A two-dimensional donor in a 60° sector: local-energy bounds

In effective atomic units, H = −½∇² − 1/r acts in the 2D continuum region r < 4, 0 < φ < π/3, with ψ = 0 at r = 4 and ψ = 0 on the flat part of the boundary. Bound E, the lowest level with the angular factor sin 3φ, from both sides. Levels are counted within that sector.

Bounds, including intermediate ones, are rounded outwards (lower ones down, upper ones up). Gaps and shortfalls come from the printed numbers.

Removing the wall at r = 4 lowers every level, to the Coulomb level n = 3 + 1/2 = 7/2, so E ≥ −1²/(2·3.5²) ≥ −0.04082. A share 0.18 of the kinetic energy holds −1/r above its level n = 7/2, −(2/49)/0.18. The other 0.82 sees the empty cavity, whose lowest level exceeds 1.272, so E ≥ 0.82·1.272 − (2/49)/0.18 ≥ 0.8162. The tangent 1/r ≤ (11/8)/r² + 2/11 turns the empty cavity's Bessel order 3 into 5/2. That function's first positive zero exceeds 5.763, so E ≥ 5.763²/32 − 2/11 ≥ 0.8560.

The angular factor is an eigenfunction of the angular Laplacian with eigenvalue −9. Put r = 4x and write the radial function as r³ f(x). On 0 < x < 1,
  Hf = [−x f″ − 7f′ − 8f]/(32x).
The boundary condition is f(1) = 0. If f > 0 inside, E lies between the extremes of the local energy e = Hf/f (Barta). For e to stay finite, f needs f′(0) = −(8/7)f(0) (the cusp) and f″(1) = −7f′(1).

For f = a₀ + a₁x + a₂x² + a₃x³ that means 8a₀ + 7a₁ = 0, a₀ + a₁ + a₂ + a₃ = 0 and 7a₁ + 16a₂ + 27a₃ = 0, so f = 77 − 88x − 29x² + 40x³ = (1 − x)(77 − 11x − 40x²). Then e = (73 + 20x)/(154 − 22x − 80x²), which is least at x = 0 and greatest at x = 1, so 73/154 ≤ E ≤ 93/52.

Degree 4 allows:
  f = (1 − x)(7 − x − 6x² + 2x³) = 7 − 8x − 5x² + 8x³ − 2x⁴,
  f′ = −8 − 10x + 24x² − 8x³,
  f″ = −10 + 48x − 24x²,
  32x·Hf = 144x − 176x² + 16x³ + 16x⁴,
  e = (9 − 2x − x²)/(14 − 2x − 12x² + 4x³).
Expand both polynomials in x^j(1 − x)^(3 − j):
j | numerator | denominator | ratio
0 | 9 | 14 | 0.643
1 | 25 | 40 | 0.625
2 | 22 | 26 | 0.846
3 | 6 | 4 | 1.500
The denominators are positive, so f has no other zero and e is a weighted mean of the ratios. Rows 1 and 3 prove 0.625 ≤ E ≤ 1.500.

Degree 8 does better:
  f = (1 − x)(91 − 13x − 120x² + 16x³ + 76x⁴ − 24x⁵ − 14x⁶ + 6x⁷) = 91 − 104x − 107x² + 136x³ + 60x⁴ − 100x⁵ + 10x⁶ + 20x⁷ − 6x⁸,
  f′ = −104 − 214x + 408x² + 240x³ − 500x⁴ + 60x⁵ + 140x⁶ − 48x⁷,
  f″ = −214 + 816x + 720x² − 2000x³ + 300x⁴ + 840x⁵ − 336x⁶,
  32x·Hf = 2544x − 2816x² − 3488x³ + 5020x⁴ + 80x⁵ − 1900x⁶ + 512x⁷ + 48x⁸,
  e = (636 − 68x − 940x² + 315x³ + 335x⁴ − 140x⁵ − 12x⁶)/(728 − 104x − 960x² + 128x³ + 608x⁴ − 192x⁵ − 112x⁶ + 48x⁷).
Expand both polynomials in x^j(1 − x)^(7 − j):
j | numerator | denominator | ratio
0 | 636 | 728 | 0.87363
1 | 4384 | 4992 | 0.87821
2 | 12008 | 13704 | 0.87624
3 | 16855 | 19248 | 0.87568
4 | 13095 | 14920 | 0.87768
5 | 5691 | 6528 | 0.87178
6 | 1317 | 1512 | 0.87103
7 | 126 | 144 | 0.87500
Rows 6 and 1 prove 0.87103 ≤ E ≤ 0.87821. Subdivision sharpens that to 0.87286 ≤ E ≤ 0.87648, with e least near x = 0.88.

The next level in the sector is Δ ≈ 1.61 higher. Polynomials fitted to flatten e about a numerical solution's energy, checked exactly, give:
degree | lower | upper | gap/Δ | seconds
5 | 0.838 | 0.911 | 0.045 | 0.008
7 | 0.8736 | 0.8757 | 0.0013 | 0.01
9 | 0.874683 | 0.874713 | 1.9e-5 | 0.01
11 | 0.87469787 | 0.87469816 | 1.8e-7 | 0.02

At E ≈ 0.8747 the eigenfunction's series begins 1 − 1.14x − 1.18x² + 1.53x³ + 0.518x⁴ − 0.856x⁵, and f/91 begins 1 − 1.14x − 1.18x² + 1.49x³ + 0.659x⁴ − 1.10x⁵. The printed f of degree 8 has ⟨r⟩ ≈ 2.612, against 2.612 for the eigenfunction (both uncertified). Its bounds are 0.0022 Δ apart, while its mean energy is only 4.1e-7 Δ above E (from unrounded values). The comparison bounds fall short of the best upper bound by 0.57 Δ (free atom), 0.036 Δ (shared kinetic energy) and 0.012 Δ (inverse-square tangent).

The sector's lowest level of H + gr² is concave in g, with slope ⟨r²⟩. Local-energy bounds put it above 0.8818161 at g = 0.001, above 0.8675705 at g = −0.001 and below 0.8746981 at g = 0. The two chords give 7.1180 ≤ ⟨r²⟩ ≤ 7.1276.